Two-electron density-matrix bounds for cyclopentadienone (C₅H₄O), (10e, 10o)

The model geometry is planar C2v, with these bond lengths in Å: C1–O 1.20; C1–C2, C1–C5 1.50; C2–C3, C4–C5 1.33; C3–C4 1.48; C2–H1, C5–H4 1.07; C3–H2, C4–H3 1.08. Angles: C5–C1–C2 105°, H1–C2–C1 123°, H2–C3–C2 128°. H is the Coulomb Hamiltonian of 10 electrons in the 10 natural orbitals of a ¹A₁ CASSCF/cc-pVDZ solution, with 16 inner orbitals (9 a₁, 1 b₁, 6 b₂) kept full. This finite model is defined by its integrals in double precision, and its lower bounds say nothing about the continuum.

Orbitals (C2v labels; main atomic weights):
1 (a₁): σ(C–C); C3/C4 2s 34%, C3/C4 2p 29%, C2/C5 2p 28%
2 (b₂): σ(C2–C3, C4–C5); C2/C5 2p 39%, C3/C4 2p 32%
3 (a₁): σ(C3–C4); C3/C4 2p 79%, C2/C5 2p 11%
4 (b₁): π(C–C); C3/C4 2p 59%, C2/C5 2p 37%
5 (a₂): π(C2–C3, C4–C5); C2/C5 2p 63%, C3/C4 2p 36%
6 (b₁): mixed π; C2/C5 2p 54%, C3/C4 2p 41%
7 (a₂): π*(C–C); C3/C4 2p 64%, C2/C5 2p 36%
8 (b₂): σ*(C3–C4); C3/C4 2s 50%, C3/C4 2p 42%
9 (a₁): σ*(C2–C3, C4–C5); C2/C3/C4/C5 2s 43%, C2/C5 2p 28%
10 (b₂): σ*(C–C); C3/C4 2p 49%, C2/C5 2p 23%

The determinant Φ with occupations |2222200000⟩ lies at −266.5013 hartree. E is H's lowest singlet eigenvalue, in millihartree (mEh) from there, and −E will be called the correlation energy. How closely does each positivity condition bound E, and what does it forbid?

Energy bounds are rounded outwards (lower ones down, upper ones up). The gaps and percentages that follow come from the printed numbers, and are rounded down where marked ≥.

⟨H⟩ is linear in the one- and two-electron density matrices (the moments), so its minimum under conditions that every state obeys is a lower bound, here certified in interval arithmetic. The minimizing moments are called the optimum. With annihilators a, occupations n = a†a and their total N, ⟨B†B⟩ ≥ 0 for any linear combination B of monomials aa (D), a†a† (Q) or a†a (G). For aaa (T1) or a†aa (T2), the three-electron terms cancel in ⟨B†B + BB†⟩ ≥ 0. The moments are spin-invariant, and obey the sum rules ⟨X(N − 10)⟩ = ⟨XS_z⟩ = 0 for X = 1 or a†a. So the 10 electrons form 15 singlet and 30 triplet pairs, as do the 10 holes. The 719 distinct moments fill blocks of these sizes.
operators | A₁ | A₂ | B₁ | B₂
D, Q, spin 0 | 18 | 12 | 12 | 13
D, Q, spin 1 | 8 | 12 | 12 | 13
G, spin 0 | 26 | 24 | 24 | 26
G, spin 1 | 26 | 24 | 24 | 26
T1, spin 1/2 | 83 | 82 | 82 | 83
T1, spin 3/2 | 28 | 32 | 32 | 28
T2, spin 1/2 | 252 | 248 | 248 | 252
T2, spin 3/2 | 111 | 114 | 114 | 111

H couples Φ by V = 137 mEh to a function with occupations |2221111000⟩ that lies Δ = 995 above it, so those two alone reach about Δ/2 − √(V² + Δ²/4) = −19. Full CI (4,936 ¹A₁ functions) gives a state Ψ with the leading weights |2222200000⟩ 0.902, |2221111000⟩ 0.026, |2222020000⟩ 0.019, |2220220000⟩ 0.0063, |2222002000⟩ 0.0049, |2220202000⟩ 0.0032 and occupations 1.986, 1.983, 1.978, 1.940, 1.910, 0.093, 0.058, 0.019, 0.018, 0.016. Ψ proves E ≤ −133.620 and is numerically exact, so a lower bound's gap to that is its own slack. Among cheaper upper bounds, CISD (98 functions) gives −124.2, CISDT (522 functions) gives −124.8 and CISDTQ (1,694 functions) gives −133.35.

In the ladder, Pauli caps each spin orbital at one electron. An eigenvalue is the least value of a condition's mean square over B with coefficients of norm 1, and the last column has those below −10⁻⁵ of the next two conditions, at each optimum.
conditions | E ≥ | gap | gap over −E | seconds | eigenvalues
D | −8421 | 8287.38 | 6202% | 0.2 | Q −4.0, G −20
D+Pauli | −5313 | 5179.38 | 3876% | 0.2 | Q −1.0, G −6.3
DQ | −2337 | 2203.38 | 1649% | 0.3 | G −4.0, T1 −0.50
DG | −153.9 | 20.28 | 15% | 0.4 | Q −0.033, T1 −0.032
DQG | −149.81 | 16.19 | 12% | 0.4 | T1 −0.0079, T2 −0.012
DQG+T1 | −139.36 | 5.74 | 4.3% | 1.4 | T2 −0.0039
DQG+T2 | −134.191 | 0.571 | 0.43% | 8.8 | –
DQG+T1+T2 | −134.191 | 0.571 | 0.43% | 11 | –

D alone lets orbital 2 [σ(C2–C3, C4–C5)] hold 4.94 electrons, and Pauli closes 38% of the D gap.

The D+Pauli optimum violates Q, for example on orbitals 1 [σ(C–C)] and 3 [σ(C3–C4)]. For B = a†₁↑a†₃↑, B†B = (1−n₁↑)(1−n₃↑) = 1 − n₁↑ − n₃↑ + n₁↑n₃↑ has the rounded mean 0.000 in Ψ, but −0.999 in that optimum. In all, Q closes 57% of the D+Pauli gap. Imposing this inequality alone gives E ≥ −5193, or 4.0% of the gain from Q. All of Q on these 2 orbitals gives E ≥ −4999, or 11% of that gain.

The DQ optimum violates G, for example on orbitals 3 [σ(C3–C4)] and 5 [π(C2–C3, C4–C5)]. For B = a†₃↑a₅↑, B†B = (1−n₃↑)n₅↑ = n₅↑ − n₃↑n₅↑ has the mean 0.010 in Ψ, but −1.212 in that optimum. In all, G closes 99.3% of the DQ gap. Imposing this inequality alone gains next to nothing. All of G on these 2 orbitals gains next to nothing.

The DG optimum violates Q, for example on orbitals 3 [σ(C3–C4)], 5 [π(C2–C3, C4–C5)] and 6 [mixed π]. Take B₁ = a†₆↑a†₆↓, B₂ = a†₅↑a†₅↓ and B₃ = a†₃↑a†₃↓.
rounded mean of | Ψ | DG
B₁†B₁ = (1−n₆↑)(1−n₆↓) = 1 − n₆↑ − n₆↓ + n₆↑n₆↓ | 0.935 | 0.926
B₂†B₂ = (1−n₅↑)(1−n₅↓) = 1 − n₅↑ − n₅↓ + n₅↑n₅↓ | 0.026 | 0.045
B₃†B₃ = (1−n₃↑)(1−n₃↓) = 1 − n₃↑ − n₃↓ + n₃↑n₃↓ | 0.005 | 0.005
B₁†B₂ = a₆↓a₆↑a†₅↑a†₅↓ = a†₅↑a†₅↓a₆↓a₆↑ | −0.137 | −0.174
B₁†B₃ = a₆↓a₆↑a†₃↑a†₃↓ = a†₃↑a†₃↓a₆↓a₆↑ | −0.011 | −0.055
B₂†B₃ = a₅↓a₅↑a†₃↑a†₃↓ = a†₃↑a†₃↓a₅↓a₅↑ | 0.002 | −0.007
For B = B₁ + 3B₂ + 4B₃, the last column gives ⟨B†B⟩ = 0.926 + 9×0.045 + 16×0.005 − 6×0.174 − 8×0.055 − 24×0.007 = −0.241, against 0.387 in Ψ. In all, Q closes 20% of the DG gap. Imposing this 3×3 block alone gains next to nothing. All of Q on these 3 orbitals gains next to nothing.

The DQG optimum violates T1, for example on orbitals 4 [π(C–C)], 5 [π(C2–C3, C4–C5)], 6 [mixed π] and 7 [π*(C–C)]. Take B₁ = a₇↑a₆↓a₆↑, B₂ = a₇↑a₅↓a₅↑ and B₃ = a₆↑a₅↓a₄↑ (braces are anticommutators).
rounded mean of | Ψ | DQG
{B₁†, B₁} = n₆↑n₆↓n₇↑ + (1−n₆↑)(1−n₆↓)(1−n₇↑) = 1 − n₆↑ − n₆↓ − n₇↑ + n₆↑n₆↓ + n₆↑n₇↑ + n₆↓n₇↑ | 0.9216 | 0.9161
{B₂†, B₂} = n₅↑n₅↓n₇↑ + (1−n₅↑)(1−n₅↓)(1−n₇↑) | 0.0263 | 0.0385
{B₃†, B₃} = n₄↑n₅↓n₆↑ + (1−n₄↑)(1−n₅↓)(1−n₆↑) | 0.0123 | 0.0070
{B₁†, B₂} = [n₇↑ + (1−n₇↑)]a†₆↑a†₆↓a₅↓a₅↑ = a†₆↑a†₆↓a₅↓a₅↑ | −0.1366 | −0.1805
{B₁†, B₃} = [n₆↑ + (1−n₆↑)]a†₆↓a†₇↑a₅↓a₄↑ = a†₆↓a†₇↑a₅↓a₄↑ | −0.0682 | −0.0550
{B₂†, B₃} = [n₅↓ + (1−n₅↓)]a†₅↑a†₇↑a₆↑a₄↑ = a†₅↑a†₇↑a₆↑a₄↑ | 0.0155 | 0.0165
For B = B₁ + 6B₂ − 6B₃, the last column gives ⟨B†B + BB†⟩ = 0.9161 + 36×0.0385 + 36×0.0070 − 12×0.1805 + 12×0.0550 − 72×0.0165 = −0.1399, against 0.3744 in Ψ. In all, T1 closes 65% of the DQG gap. Imposing this 3×3 block alone gives E ≥ −149.75, or 0.6% of the gain from T1. All of T1 on these 4 orbitals gives E ≥ −149.64, or 1.6% of that gain.

The DQG optimum violates T2, for example on orbitals 1 [σ(C–C)], 3 [σ(C3–C4)], 5 [π(C2–C3, C4–C5)] and 8 [σ*(C3–C4)]. Take B₁ = a†₅↑a₈↑a₁↑ and B₂ = a†₅↑a₈↑a₃↑.
rounded mean of | Ψ | DQG
{B₁†, B₁} = n₁↑(1−n₅↑)n₈↑ + (1−n₁↑)n₅↑(1−n₈↑) = n₅↑ − n₁↑n₅↑ + n₁↑n₈↑ − n₅↑n₈↑ | 0.0046 | 0.0047
{B₂†, B₂} = n₃↑(1−n₅↑)n₈↑ + (1−n₃↑)n₅↑(1−n₈↑) | 0.0060 | 0.0016
{B₁†, B₂} = [(1−n₅↑)n₈↑ − n₅↑(1−n₈↑)]a†₁↑a₃↑ = −(n₅↑ − n₈↑)a†₁↑a₃↑ | 0.0030 | 0.0048
In the last column the cross term's size exceeds the Cauchy–Schwarz limit √(0.0047×0.0016) = 0.0027. For B = B₁ − B₂, ⟨B†B + BB†⟩ = 0.0047 + 0.0016 − 2×0.0048 = −0.0033, against 0.0046 in Ψ. In all, T2 closes 96% of the DQG gap. Imposing this 2×2 block alone gives E ≥ −149.74, or 0.4% of the gain from T2. All of T2 on these 4 orbitals gives E ≥ −149.60, or 1.3% of that gain.

T2 closes 90% of the DQG+T1 gap. Its eigenvalue −0.0039 at that optimum belongs to B = 0.33 a†₆↑a₇↑a₅↑ + 0.31 a†₇↑a₆↑a₅↑ + 0.28 a†₆↓a₇↓a₅↑ − 0.27 n₇↑a₄↑ + 0.23 a†₄↓a₅↓a₅↑ + …

The optima's moments, here and above, are uncertified. In this selection, n with no arrow counts both spins, and S is an orbital's spin.
rounded mean of | Ψ | DQG+T1+T2 | DQG+T1 | DQG | DQ
n₁ | 1.986 | 1.986 | 1.985 | 1.982 | 1.000
n₂ | 1.983 | 1.982 | 1.980 | 1.980 | 1.000
n₃ | 1.978 | 1.978 | 1.973 | 1.975 | 1.000
n₄ | 1.940 | 1.939 | 1.939 | 1.936 | 1.000
n₅ | 1.910 | 1.909 | 1.900 | 1.883 | 1.000
n₆ | 0.093 | 0.094 | 0.107 | 0.118 | 1.000
n₇ | 0.058 | 0.058 | 0.059 | 0.064 | 1.000
n₈ | 0.019 | 0.019 | 0.021 | 0.024 | 1.000
n₉ | 0.018 | 0.018 | 0.019 | 0.020 | 1.000
n₁₀ | 0.016 | 0.016 | 0.017 | 0.019 | 1.000
a†₆↑a†₆↓a₅↓a₅↑ | −0.137 | −0.138 | −0.146 | −0.181 | −0.001
a†₆↑a†₆↓a₄↓a₄↑ | −0.080 | −0.080 | −0.077 | −0.066 | 0.004
a†₇↑a†₇↓a₅↓a₅↑ | −0.071 | −0.071 | −0.071 | −0.066 | 0.001
S₄·S₅ | −0.019 | −0.019 | −0.017 | −0.014 | 0.004
S₆·S₇ | −0.019 | −0.019 | −0.017 | −0.014 | 0.013

So −134.191 ≤ E ≤ −133.620. CISD provably holds at least 124.2/149.81 ≥ 82.9% of the correlation energy by DQG, and 124.2/134.191 ≥ 92.5% by DQG+T1+T2.